A particle in an octomino

A · · ·
B C · D
E F G H

A to H are unit squares. Bound the lowest eigenvalue λ of the continuum −∇² in the lettered region, with ψ = 0 on its walls. Which shared edges matter most to the lower bound?

Bounds are rounded outwards (lower ones down, upper ones up). Gaps, losses and percentages come from the printed bounds.

Enlarging the region lowers λ, so the enclosing 4×3 box gives λ ≥ π²(1/16 + 1/9) ≥ 1.713. Rounding it into a disc of the same area 8 also lowers it (Faber–Krahn), so λ ≥ 2.4048²π/8 ≥ 2.271. Along a wall-to-wall chord of length ℓ, the kinetic energy is at least π²/ℓ² per unit probability. Summed over the axis-parallel chords through a point, 1/ℓ² is 1/16 + 1/9 = 25/144 in E; 1/16 + 1/4 = 5/16 in F and H; 1/9 + 1/4 = 13/36 in B; 1/4 + 1/4 = 1/2 in C; 1/16 + 1 = 17/16 in G; 1/9 + 1 = 10/9 in A; and no less in D. So λ ≥ 25π²/144 ≥ 1.713.

The inscribed 2×2 rectangle BCEF gives λ ≤ π²/2 ≤ 4.935. A better trial state mixes the normalized ground states of three rectangles, each extended by zero: u₁ on BCEF (2×2, level 4.935), u₂ on EFGH (4×1, level 10.49) and u₃ on ABE (1×3, level 10.97). Where they overlap, (∫uᵢuⱼ, ∫∇uᵢ·∇uⱼ) is (0.360, 1.12) for u₁u₂; (0.486, 1.74) for u₁u₃; (0.0859, 0.148) for u₂u₃. These are rounded to the safe side, and ψ = 10u₁ + u₂ + u₃ has ∫ψ² ≥ 119.0918 and ∫|∇ψ|² ≤ 572.456, so λ ≤ 4.807.

Hersch's method gives each shared edge its own number p, and adds p∫ψ² over that edge to the energy on one side and −p∫ψ² on the other, which changes nothing in total. Each square then separates into intervals with these Robin coefficients at their ends (∞ at walls), and λ is at least the lowest square's level. The table gives each interval's two coefficients and its ground state, with rounded constants and coordinates measured within the square, and adds up the exact levels, each rounded down.

square | x ends: ground state | y ends: ground state | level ≥
A | (∞, ∞): sin(πx) | (−2.4, ∞): sinh(2.36(1−y)) | 9.86 − 5.56 = 4.30
B | (∞, 0.1): sin(1.63x) | (0.2, 2.4): sin(1.25(1−y) + 0.48) | 2.66 + 1.56 = 4.22
C | (−0.1, ∞): sin(1.50(1−x)) | (−0.2, ∞): sin(1.43(1−y)) | 2.26 + 2.05 = 4.31
D | (∞, ∞): sin(πx) | (−2.4, ∞): sinh(2.36(1−y)) | 9.86 − 5.56 = 4.30
E | (∞, −0.1): sin(1.50x) | (∞, −0.2): sin(1.43y) | 2.26 + 2.05 = 4.31
F | (0.1, 2.3): sin(1.18(1−x) + 0.47) | (∞, 0.2): sin(1.69y) | 1.39 + 2.85 = 4.24
G | (−2.3, 1.4): cosh(2.31(1−x) + 0.70) | (∞, ∞): sin(πy) | −5.35 + 9.86 = 4.51
H | (−1.4, ∞): sinh(1.14(1−x)) | (∞, 2.4): sin(2.36y) | −1.31 + 5.58 = 4.27

Hence λ ≥ 4.22, set by B. Subdividing tightens this. Each row below uses the optimal p on its grid for the lower bound, and Rayleigh–Ritz with piecewise biquadratic functions for the upper one. Graded parts grow as 1:3:5:… from both ends.

parts per side | numbers p | functions | lower | upper | gap/upper | time
1 | 8 | 17 | 4.27 | 4.59 | 7.0% | 5 ms
2 equal | 48 | 97 | 4.37 | 4.53 | 3.5% | 10 ms
4 equal | 224 | 449 | 4.438 | 4.511 | 1.6% | 20 ms
8 equal | 960 | 1921 | 4.473 | 4.506 | 0.73% | 70 ms
8 graded | 960 | 1921 | 4.487 | 4.503 | 0.36% | 0.1 s
16 graded | 3968 | 7937 | 4.4977 | 4.5022 | 0.10% | 0.4 s

The certificate's 4.22 closes 87% of the gap between Faber–Krahn's 2.271 and the upper bound 4.5022.

The undivided squares give 4.276 with optimal p. Here one edge at a time is held at p = 0, a plain Neumann cut, and the others are re-optimized.

edge | size of its best p | λ ≥ | loss
A–B | 2.41 | 3.815 | 0.461
F–G | 2.35 | 3.818 | 0.458
C–F | 0.16 | 4.247 | 0.029
B–C | 0.16 | 4.250 | 0.026
E–F or B–E | 0.16 | 4.262 | 0.014
G–H | 1.40 | 4.273 | 0.003
D–H | 2.41 | 4.274 | 0.002